Density-matrix bounds for AsH₂ as its As–H bonds stretch, (7e, 6o)

The model geometry is C2v, with these bond lengths in Å: each As–H 1.53. Angle: H1–As–H2 91°. From there As–H1 and As–H2 are set to r = 1.3, 1.53, 1.8, 2.2, 2.6, 3.1 and 3.8 Å, the pieces moving rigidly. At each point H is the Coulomb Hamiltonian of 7 electrons in the 6 natural orbitals of a ²B₁ CASSCF/cc-pVDZ solution, with 14 inner orbitals (7 a₁, 1 a₂, 3 b₁, 3 b₂) kept full. This finite model is defined by its integrals in double precision, and its lower bounds say nothing about the continuum.

Orbitals at 1.53 Å (C2v labels; main atomic weights):
1 (a₁): on As; As 4s 85%, H 1s 9%
2 (a₁): σ(As–H); As 4p 60%, H 1s 39%
3 (b₂): σ(As–H); H 1s 54%, As 4p 45%
4 (b₁): As 4pπ
5 (b₂): σ*(As–H); As 4p 54%, H 1s 45%
6 (a₁): σ*(As–H); H 1s 48%, As 4p 35%

E(r) is H's lowest doublet eigenvalue, in millihartree (mEh) from −2235.306 hartree. The correlation energy will mean its depth below Φ, the high-spin determinant of these orbitals with most weight in that state. How do the lower bounds hold up along this path, and what do they prove about its shape?

Energy bounds are rounded outwards (lower ones down, upper ones up). The gaps and percentages that follow come from the printed numbers.

⟨H⟩ is linear in the one- and two-electron density matrices (the moments), so its minimum under conditions that every state obeys is a lower bound, here certified in interval arithmetic. The minimizing moments are called the optimum. With annihilators a, occupations n = a†a and their total N, ⟨B†B⟩ ≥ 0 for any linear combination B of monomials aa (D), a†a† (Q) or a†a (G). For aaa (T1) or a†aa (T2), the three-electron terms cancel in ⟨B†B + BB†⟩ ≥ 0. With S_z = S = 1/2, the sum rules are ⟨X(N↑ − 4)⟩ = ⟨X(N↓ − 3)⟩ = ⟨XS₊⟩ = 0 for X = 1 or a†a.

Full CI gives the trial state Ψ (²B₁), which is numerically exact, so the gaps below are the lower bounds' own slack.
r | natural occupations | weight of Φ | correlation energy | E ≤
1.3 Å | 1.99 1.98 1.98 1.00 0.02 0.02 | 0.98 | 30.0 | 17.915
1.53 Å | 1.99 1.97 1.97 1.00 0.04 0.03 | 0.96 | 37.8 | −37.650
1.8 Å | 1.99 1.94 1.93 1.00 0.07 0.06 | 0.93 | 52.8 | −12.802
2.2 Å | 2.00 1.84 1.83 1.00 0.17 0.17 | 0.82 | 89.2 | 58.520
2.6 Å | 2.00 1.62 1.61 1.00 0.39 0.38 | 0.60 | 147 | 109.597
3.1 Å | 2.00 1.31 1.31 1.00 0.69 0.69 | 0.32 | 237 | 133.949
3.8 Å | 2.00 1.11 1.11 1.00 0.89 0.89 | 0.18 | 337 | 140.279
At 2.6 Å, 3.1 Å and 3.8 Å, Φ is a poor reference. It may lie well above the Hartree–Fock determinant, which would make the relative gaps there look smaller.

Lower bounds, with each gap as a share of the correlation energy:
r | DQ | DQG | DQG+T1 | DQG+T1+T2
1.3 Å | −9.5 (91%) | 15.39 (8.4%) | 17.227 (2.3%) | 17.910 (0.017%)
1.53 Å | −60.3 (60%) | −39.95 (6.1%) | −38.328 (1.8%) | −37.657 (0.019%)
1.8 Å | −43.0 (57%) | −15.39 (4.9%) | −13.683 (1.7%) | −12.817 (0.028%)
2.2 Å | 7.1 (58%) | 55.09 (3.8%) | 57.206 (1.5%) | 58.456 (0.072%)
2.6 Å | 27.6 (56%) | 104.60 (3.4%) | 108.191 (0.96%) | 109.463 (0.091%)
3.1 Å | 10.5 (52%) | 130.81 (1.3%) | 133.437 (0.22%) | 133.897 (0.022%)
3.8 Å | −12.6 (45%) | 139.666 (0.18%) | 140.216 (0.019%) | 140.275 (0.0012%)
mean seconds | 0.05 | 0.1 | 0.2 | 0.9

Next is the DQG optimum, uncertified. An eigenvalue is the least value of a condition's mean square over B with coefficients of norm 1 (– if above −10⁻⁵).
r | DQG gap | largest difference from Ψ's occupations | T1 eigenvalue | T2 eigenvalue | gap closed by T1
1.3 Å | 2.525 | 0.0027 | −0.0030 | −0.0047 | 73%
1.53 Å | 2.30 | 0.0037 | −0.0030 | −0.0048 | 71%
1.8 Å | 2.588 | 0.0055 | −0.0052 | −0.0085 | 66%
2.2 Å | 3.43 | 0.010 | −0.013 | −0.021 | 62%
2.6 Å | 4.997 | 0.0057 | −0.033 | −0.048 | 72%
3.1 Å | 3.139 | 0.032 | −0.047 | −0.071 | 84%
3.8 Å | 0.613 | 0.023 | −0.060 | −0.10 | 90%

At 1.53 Å, Ψ has the leading weights |222100⟩ 0.965, |211111⟩ 0.013, |220120⟩ 0.0064 (digits are occupations of that point's natural orbitals, in order). The DQG optimum violates T1, for example on orbitals 2 [σ(As–H)] and 4 [As 4pπ]. For B = a₄↓a₄↑a₂↓ (braces are anticommutators), {B†, B} = n₂↓n₄↑n₄↓ + (1−n₂↓)(1−n₄↑)(1−n₄↓) = 1 − n₂↓ − n₄↑ − n₄↓ + n₂↓n₄↑ + n₂↓n₄↓ + n₄↑n₄↓ has the rounded mean 0.0000 in Ψ, but −0.0013 in that optimum. Alone, this inequality gains next to nothing.

That optimum also violates T2, for example on orbitals 3 [σ(As–H)] and 4 [As 4pπ]. For B = a†₃↑a₄↓a₄↑, {B†, B} = (1−n₃↑)n₄↑n₄↓ + n₃↑(1−n₄↑)(1−n₄↓) = n₃↑ − n₃↑n₄↑ − n₃↑n₄↓ + n₄↑n₄↓ has the rounded mean 0.0000 in Ψ, but −0.0012 in that optimum. Alone, this inequality gains next to nothing.

At 2.6 Å, where the DQG gap is largest in mEh, Ψ has the leading weights |222100⟩ 0.598, |211111⟩ 0.120, |220120⟩ 0.059. The DQG optimum violates T1, for example on orbitals 2, 3 [σ(As–H)] and 5 [σ*(As–H)]. Take B₁ = a₅↑a₂↓a₂↑ and B₂ = a₅↑a₃↓a₃↑.
rounded mean of | Ψ | DQG
{B₁†, B₁} = n₂↑n₂↓n₅↑ + (1−n₂↑)(1−n₂↓)(1−n₅↑) = 1 − n₂↑ − n₂↓ − n₅↑ + n₂↑n₂↓ + n₂↑n₅↑ + n₂↓n₅↑ | 0.161 | 0.171
{B₂†, B₂} = n₃↑n₃↓n₅↑ + (1−n₃↑)(1−n₃↓)(1−n₅↑) | 0.022 | 0.001
{B₁†, B₂} = [n₅↑ + (1−n₅↑)]a†₂↑a†₂↓a₃↓a₃↑ = a†₂↑a†₂↓a₃↓a₃↑ | 0.049 | 0.055
In the last column the cross term's size exceeds the Cauchy–Schwarz limit √(0.171×0.001) = 0.013. For B = B₁ − 3B₂, ⟨B†B + BB†⟩ = 0.171 + 9×0.001 − 6×0.055 = −0.150, against 0.065 in Ψ. Alone, this 2×2 block gives E ≥ 104.75, closing 3.0% of the gap.

That optimum also violates T2, for example on orbitals 2, 3 [σ(As–H)], 4 [As 4pπ] and 6 [σ*(As–H)]. Take B₁ = a†₄↑a₂↓a₂↑, B₂ = a†₄↑a₃↓a₃↑ and B₃ = a†₄↓a₆↓a₂↓, with {B₂†, B₃} = 0.
rounded mean of | Ψ | DQG
{B₁†, B₁} = n₂↑n₂↓(1−n₄↑) + (1−n₂↑)(1−n₂↓)n₄↑ = n₄↑ + n₂↑n₂↓ − n₂↑n₄↑ − n₂↓n₄↑ | 0.129 | 0.122
{B₂†, B₂} = n₃↑n₃↓(1−n₄↑) + (1−n₃↑)(1−n₃↓)n₄↑ | 0.129 | 0.113
{B₃†, B₃} = n₂↓(1−n₄↓)n₆↓ + (1−n₂↓)n₄↓(1−n₆↓) | 0.085 | 0.061
{B₁†, B₂} = [(1−n₄↑) + n₄↑]a†₂↑a†₂↓a₃↓a₃↑ = a†₂↑a†₂↓a₃↓a₃↑ | 0.049 | 0.055
{B₁†, B₃} = −[n₂↓ + (1−n₂↓)]a†₂↑a†₄↓a₆↓a₄↑ = −a†₂↑a†₄↓a₆↓a₄↑ | −0.090 | −0.088
For B = 2B₁ − B₂ + 2B₃, the last column gives ⟨B†B + BB†⟩ = 4×0.122 + 0.113 + 4×0.061 − 4×0.055 − 8×0.088 = −0.079, against 0.069 in Ψ. Alone, this 3×3 block gives E ≥ 104.67, closing 1.4% of the gap.

At 3.8 Å, Ψ has the leading weights |222100⟩ 0.177, |211111⟩ 0.165, |220120⟩ 0.121. The DQG optimum violates T1, for example on orbitals 2, 3 [σ(As–H)] and 5, 6 [σ*(As–H)]. Take B₁ = a₅↓a₃↑a₂↑ and B₂ = a₆↑a₂↓a₂↑.
rounded mean of | Ψ | DQG
{B₁†, B₁} = n₂↑n₃↑n₅↓ + (1−n₂↑)(1−n₃↑)(1−n₅↓) = 1 − n₂↑ − n₃↑ − n₅↓ + n₂↑n₃↑ + n₂↑n₅↓ + n₃↑n₅↓ | 0.052 | 0.019
{B₂†, B₂} = n₂↑n₂↓n₆↑ + (1−n₂↑)(1−n₂↓)(1−n₆↑) | 0.000 | −0.002
{B₁†, B₂} = [n₂↑ + (1−n₂↑)]a†₃↑a†₅↓a₆↑a₂↓ = a†₃↑a†₅↓a₆↑a₂↓ | −0.002 | −0.051
The last column's −0.002 for B₂ is already impossible, and the cross term makes it worse. For B = B₁ + B₂, ⟨B†B + BB†⟩ = 0.019 − 0.002 − 2×0.051 = −0.085, against 0.048 in Ψ. Alone, this 2×2 block, the better of two tried, gives E ≥ 139.679, closing 2.1% of the gap.

One point's lower bound and another's upper bound enclose E(3.8 Å) − E(1.53 Å), which the trial energies put at 177.929.
conditions | at least | at most | width over that
DQG | 139.666 − (−37.650) = 177.316 | 140.279 − (−39.95) = 180.229 | 1.6%
DQG+T1 | 140.216 − (−37.650) = 177.866 | 140.279 − (−38.328) = 178.607 | 0.42%
DQG+T1+T2 | 140.275 − (−37.650) = 177.925 | 140.279 − (−37.657) = 177.936 | 0.0062%
DQG proves that 1.53 Å is the lowest of these points in this orbital space, whereas DQ cannot rule out 1.8 Å.